A Delsarte–Yudin test of the axes through a cyclic code of length 20 and dimension 7 over GF(2) as a ground state of −r on ℝP¹⁹

N = 64 undirected axes in ℝ²⁰ act as classical particles. Two at an angle θ have the distance r = sin θ. The energy E sums −r over all 2016 pairs, and E₀ is its minimum. The candidate is the axes through the sequences of length 20 over GF(2) that obey the linear recurrence with characteristic polynomial z⁷ + z⁵ + z² + 1, with each symbol replaced by ±1 and the whole vector normalized.

Bounds are rounded outwards (lower ones down, upper ones up). Unlike other decimals, differences from a bound (also as percentages) use its printed value.

Words that differ in w places have the inner product 1 − (1/10)w. The code is linear, and listing it gives each word's partners as 5 at w = 4, 10 at w = 8, 96 at w = 10, 10 at w = 12, 5 at w = 16, 1 at w = 20. Opposite points share an axis, so the counts at ± each inner product are added and halved.

With t = cos²θ, a pair has f(t) = −(1 − t)^(1/2). The zonal polynomials of ℝP¹⁹ are P₁ = (20t − 1)/19, P₂ = (176t² − 44t + 1)/133, P₃ = (5824t³ − 3120t² + 360t − 5)/3059, P₄ = (6656t⁴ − 5824t³ + 1456t² − 104t + 1)/2185, … Decimals are calculated from unrounded values, and then rounded.
t | partners n | f | P₁ | P₂ | P₃ | P₄
0 | 48 | −1 | −1/19 | 1/133 | −5/3059 | 1/2185
1/25 | 10 | −0.9797959 | −1/95 | −299/83125 | 0.0015628 | −0.00054284
9/25 | 5 | −0.8 | 31/95 | 4981/83125 | −0.0026242 | −0.0035111
So E/N = ½ Σ n f = −30.89898. The candidate's structure factors S_k = 1 + Σ n P_k are S₁ = 0, S₂ = 27008/16625, S₃ = 0.92405, S₄ = 0.99898, so it's a 1-design. Any configuration's S_k are sums of squares, and for h = Σ c_k P_k,
2E/N = 64c₀ − h(1) + Σ n (f − h) + Σ_(k≥1) c_k S_k.
A bound needs h ≤ f and c₁, c₂, … ≥ 0.

Interpolating f at its own 0, 1/25, 1/25, 9/25, 9/25 gives Newton coefficients −1, 0.5051026, 0.1301948, 0.08584625, 0.07582872, and h = −0.9740404 + 0.5101539 P₁ + 0.1305097 P₂ + 0.06241523 P₃ + 0.02489269 P₄. It proves E₀/N ≥ −31.0463, and misses the candidate by (c₂S₂ + c₃S₃ + c₄S₄)/2 ≈ 0.147.

With S₁ = 0 the 63 partners have the mean t = 11/315, so Jensen's inequality suggests a tangent nearby. At t = 1/20, f = −0.9746794 and f′ = 0.5129892, so the tangent is h = −0.9746794 + 0.4873397 P₁. The slack f − h = (t − 1/20)² f⁽²⁾(ξ)/2 is nonnegative, like every derivative of f. Hence E₀/N ≥ (64c₀ − h(1))/2 ≈ (64 × (−0.9746794) − (−0.4873397))/2, and
−30.9461 ≤ E₀/N ≤ −30.8989.

These bounds differ by 0.0472, which is 22% of the 0.217 saved over random positions. Of the slack, 16.8% comes from t = 0, 0.1% from t = 1/25 and 83.1% from t = 9/25. The candidate is not a ground state: numerical descent reaches a verified E/N ≤ −30.9443, which is below the candidate's E/N by 0.0453, or 96% of the gap. So −30.9461 ≤ E₀/N ≤ −30.9443.